A two-dimensional donor in a disc with a magnetic field and a flux line: Temple and Lehmann bounds

In effective atomic units, H = ½(−i∇ + A)² − 1/r acts in the 2D continuum region r < 6, with ψ = 0 at r = 6. The vector potential A_φ = 0.025r + 0.25/r describes a uniform field B = 0.05 and a line of 0.25 flux quanta at the centre. States go as e^(imφ). The wave function is regular at r = 0. Enclose E, the lowest level with m = −2. Levels are counted within that sector.

Bounds, including intermediate ones, are rounded outwards (lower ones down, upper ones up). Gaps and percentages come from the printed numbers.

If E < ρ ≤ E₂, the second level, then (H − E)(H − ρ) ≥ 0. That gives Temple's E ≥ ⟨H⟩ − variance/(ρ − ⟨H⟩) whenever ⟨H⟩ < ρ. Here ½(m/r + A_φ)² = (49/32)/r² − 0.04375 + 0.0003125r², so the kinetic energy has angular momentum 7/4. The terms −0.04375 + 0.0003125r² are at least −0.0438. Removing the wall at r = 6 lowers every level, to the Coulomb level n = 7/4 + 3/2 = 13/4, so E₂ ≥ −1²/(2·3.25²) − 0.0438 ≥ −0.09114. A share 0.33 of the kinetic energy holds −1/r above its level n = 9/4, −(8/81)/0.33. The other 0.67 sees the empty cavity, whose second level exceeds 0.9052, so E₂ ≥ 0.67·0.9052 − (8/81)/0.33 − 0.0438 ≥ 0.2633. The tangent 1/r ≤ (33/32)/r² + 8/33 turns the empty cavity's Bessel order 7/4 into 1. That function's second positive zero exceeds 7.015, so E₂ ≥ 7.015²/72 − 8/33 − 0.0438 ≥ 0.3972. Rounding down, take ρ = 0.39.

Put r = 6x and write the radial function as r^(7/4) f(x). On 0 < x < 1,
  Hf = [−100x f″ − 450f′ − (1200 + 315x − 81x³)f]/(7200x).
The measure is x^(9/2) dx, and f needs f(1) = 0. The first three basis functions are
  f₁ = 1 − x,  Hf₁ = −(5/48)/x + 59/480 + (7/160)x + (9/800)x² − (9/800)x³
  f₂ = x − x²,  Hf₂ = −(1/16)/x − 1/72 + (59/480)x + (7/160)x² + (9/800)x³ − (9/800)x⁴
  f₃ = x² − x³,  Hf₃ = −11/72 + (5/48)x + (59/480)x² + (7/160)x³ + (9/800)x⁴ − (9/800)x⁵
i, j | ⟨fᵢ, fⱼ⟩ | ⟨fᵢ, Hfⱼ⟩ | ⟨Hfᵢ, Hfⱼ⟩
1, 1 | 16/2145 | 102301/623551500 | ≈4.16988548e-4
1, 2 | 16/3315 | 93241/290990700 | ≈5.36944817e-4
2, 2 | 16/4845 | ≈4.56362461e-4 | ≈7.06064015e-4
1, 3 | 16/4845 | 214633/608435100 | ≈6.11319152e-4
2, 3 | 16/6783 | 1142677/2401717500 | ≈8.20832778e-4
3, 3 | 16/9177 | 1753823/3510202500 | ≈9.76747128e-4

Alone, f₁ has ⟨H⟩ ≈ 0.022 and variance 0.05542. Subtracting 0.05542/0.368 ≈ 0.151 gives E ≥ −0.129.
The 2×2 secular equation ε² − 0.637582ε − 0.0207853 ≈ 0 has roots −0.031084 and 0.66867 (rounded up), so E ≤ −0.031084. Lehmann's vector, which maximizes the Temple bound, is near
  f = 4f₁ − 3f₂ = 4 − 7x + 3x²,
  Hf = −(11/48)/x + 8/15 − (31/160)x − (69/800)x² − (63/800)x³ + (27/800)x⁴,
with ⟨H⟩ ≈ −0.028827 and variance 0.003373. Subtracting 0.003373/0.4188 ≈ 0.008054 gives E ≥ −0.03689.
The 3×3 secular equation ε³ − 2.25481ε² + 0.789158ε + 0.0295873 ≈ 0 has roots −0.034116, 0.47923 and 1.8098 (rounded up), so E ≤ −0.034116. Lehmann's vector is near
  f = 6f₁ − 8f₂ + 3f₃ = 6 − 14x + 11x² − 3x³,
  Hf = −(1/8)/x + 281/720 − (49/120)x + (69/800)x² − (21/800)x³ + (99/800)x⁴ − (27/800)x⁵,
with ⟨H⟩ ≈ −0.034009 and variance 1.954e-4. Subtracting 1.954e-4/0.4240 ≈ 0.000461 gives E ≥ −0.034470.

More polynomials close the gap, which is given relative to Δ = E₂ − E ≈ 0.512:
functions | Ritz upper | Temple with Ritz's vector | Lehmann lower | gap/Δ | seconds
1 | 0.03 | −0.13 | −0.13 | 0.31 | 0.001
2 | −0.0310 | −0.0477 | −0.0362 | 0.010 | 0.002
3 | −0.03411 | −0.03479 | −0.03445 | 6.6e-4 | 0.004
4 | −0.0341730 | −0.0341798 | −0.0341762 | 6.3e-6 | 0.004
6 | −0.03417334719 | −0.03417334772 | −0.03417334746 | 5.3e-10 | 0.007

The lower bound that each floor gives, with three functions (the last is min Hψ/ψ for a polynomial with one node):
floor | ρ | Lehmann
free atom | −0.09114 | no bound
shared kinetic energy | 0.2633 | −0.034605
inverse-square tangent | 0.3972 | −0.034439
local energy | 0.477 | −0.034367
At ρ = 0.39, raising the lower bound from −0.03445 to −0.03417334746 closes 81% of the 3-function gap.

The sector's lowest level of H + g/r is concave in g, with slope ⟨1/r⟩. Local-energy bounds put it above −0.00028 at g = 0.1, above −0.06871 at g = −0.1 and below −0.03417 at g = 0. The two chords give 0.3389 ≤ ⟨1/r⟩ ≤ 0.3454.